Temple and Lehmann bounds for a Molière-type screened nucleus in the p wave

In the continuum in three dimensions, H = −½∇² + V(r) in atomic units, with V(r) = −50(0.35e^(−r) + 0.55e^(−4r) + 0.1e^(−20r))/r. Bound the lowest level E with ℓ = 1, using N-term polynomials in r times r² e^(−25r) or in r² times r² e^(−90r²) as reduced radial functions. Errors are relative to the binding energy.

Bounds are rounded outwards (lower ones down, upper ones up), and Temple's parameter ρ is rounded down. Errors and the gap come from the printed numbers.

Temple's bound, E ≥ ⟨H⟩ − σ²/(ρ − ⟨H⟩) with σ² = ⟨H²⟩ − ⟨H⟩², follows from (H − E)(H − ρ) ≥ 0. It needs a ρ above ⟨H⟩ and no higher than the rest of this sector's spectrum. Interval arithmetic shows V + 1/r² ≥ −40.7 + 3.526248/sinh²(7.6r) − 475.887528 sech²(7.6r). That Pöschl–Teller potential, a constant plus ½[α²s(s − 1)/sinh²(αr) − α²b(b + 1) sech²(αr)] with α = 7.6, s = 1.11 and b = 3.59, adds ½[−α²(b − s − 2n)²] to that constant for n nodes. It therefore has its second level at −40.7 + ½[−(7.6·0.48)²] ≈ −47.4, so take ρ = −48. For reference, node counting gives −160.449991 < E < −160.449990. The tables give the N-term Ritz upper bound, that state's variance and Temple bound, and Lehmann's lower bound. Brackets give errors from the middle of the node count's interval.

For u = r² e^(−25r), Hu/u = 50/r − 312.5 − 17.5e^(−r)/r − 27.5e^(−4r)/r − 5e^(−20r)/r. ⟨1/r⟩ = 25/2 = 12.5, ⟨e^(−r)/r⟩ = 78125000/6765201 ≈ 11.5480678, ⟨e^(−4r)/r⟩ = 9765625/1062882 ≈ 9.18787316 and ⟨e^(−20r)/r⟩ = 15625/4802 ≈ 3.25385256, so ⟨H⟩ ≈ −158.52696. The square is 2500/r² − 31250/r + 97656.25 − 1750e^(−r)/r² + 10937.5e^(−r)/r + 306.25e^(−2r)/r² − 2750e^(−4r)/r² + 17187.5e^(−4r)/r + 962.5e^(−5r)/r² + 756.25e^(−8r)/r² − 500e^(−20r)/r² + 3125e^(−20r)/r + 175e^(−21r)/r² + 275e^(−24r)/r² + 25e^(−40r)/r², so ⟨H²⟩ ≈ 520833.333 − 390625.000 + 97656.250 − 343555.018 + 126306.992 + 56719.820 − 454799.721 + 157916.570 + 150654.270 + 100936.951 − 37961.613 + 10168.289 + 12733.030 + 17672.839 + 893.061 ≈ 25550.053 and σ² ≈ 419.26. Temple subtracts 419.26/110.53 ≈ 3.793.
With u normalized and ru added, the matrices of 1, H and H² are S ≈ [[1, 0.1], [0.1, 0.012]], H ≈ [[−158.527, −16.746], [−16.746, −1.60332]] and G ≈ [[25550.1, 2585.18], [2585.18, 378.016]]. From the unrounded entries, Ritz's equation is λ² + 78.22262λ − 13129.40 ≈ 0. Lehmann's bound, the best Temple bound in the span, is the root below ρ of det(G − ρH − λ(H − ρS)), here λ² − 313.6244λ − 76402.50 ≈ 0.
N | Ritz | its σ² | its Temple bound | Lehmann
1 | −158.52 (1.2%) | 419 | −162.4 (1.2%) | −162.4 (1.2%)
2 | −160.18 (0.17%) | 226 | −162.2 (1.1%) | −160.99 (0.34%)
3 | −160.44868 (0.00082%) | 0.702 | −160.4550 (0.0031%) | −160.4549 (0.0031%)
4 | −160.44925 (0.00046%) | 1.72 | −160.465 (0.0094%) | −160.4533 (0.0021%)
6 | −160.4499856 (3.1×10⁻⁶%) | 0.0226 | −160.45019 (0.00012%) | −160.450037 (0.000029%)
At N = 6 (0.3 s), the Ritz state's innermost 1% of probability carries 79% of σ², and its outermost 1% carries 2%. The node count's ρ = −34 would take Lehmann's bound to −160.450015 (0.000015%).

For u = r² e^(−90r²), Hu/u = 450 − 16200r² − 17.5e^(−r)/r − 27.5e^(−4r)/r − 5e^(−20r)/r. ⟨r²⟩ = 1/72 ≈ 0.0138889, ⟨e^(−r)/r⟩ ≈ 9.14636, ⟨e^(−4r)/r⟩ ≈ 6.85934 and ⟨e^(−20r)/r⟩ ≈ 1.75867, so ⟨H⟩ ≈ −132.487. Likewise ⟨H²⟩ ≈ 35935.5 and σ² ≈ 18383. Temple subtracts 18383/84.487 ≈ 217.6.
Adding r²u gives S ≈ [[1, 0.0138889], [0.0138889, 0.000270062]], H ≈ [[−132.487, −1.81893], [−1.81893, −0.0182055]] and G ≈ [[35935.5, 386.891], [386.891, 7.36937]]. From the unrounded entries, Ritz's equation is λ² + 44.8304λ − 11619.1 ≈ 0. Lehmann's is λ² − 15.1901λ − 115691 ≈ 0.
N | Ritz | its σ² | its Temple bound | Lehmann
1 | −132 (18%) | 18380 | −351 (119%) | −351 (119%)
2 | −132.5 (17%) | 18700 | −354 (121%) | −333 (108%)
3 | −149.5 (6.8%) | 14550 | −293 (83%) | −245 (53%)
4 | −150 (6.5%) | 14900 | −297 (85%) | −243 (51%)
6 | −155.1 (3.3%) | 12800 | −275 (71%) | −218 (36%)
8 | −157.1 (2.1%) | 11100 | −259 (61%) | −206 (28%)
At N = 8 (2.1 s), the Ritz state's innermost 1% of probability carries 71% of σ², and its outermost 1% carries 2%.

With ρ = −48, the tables give at best −160.450037 ≤ E ≤ −160.4499856, a gap of 0.000032%.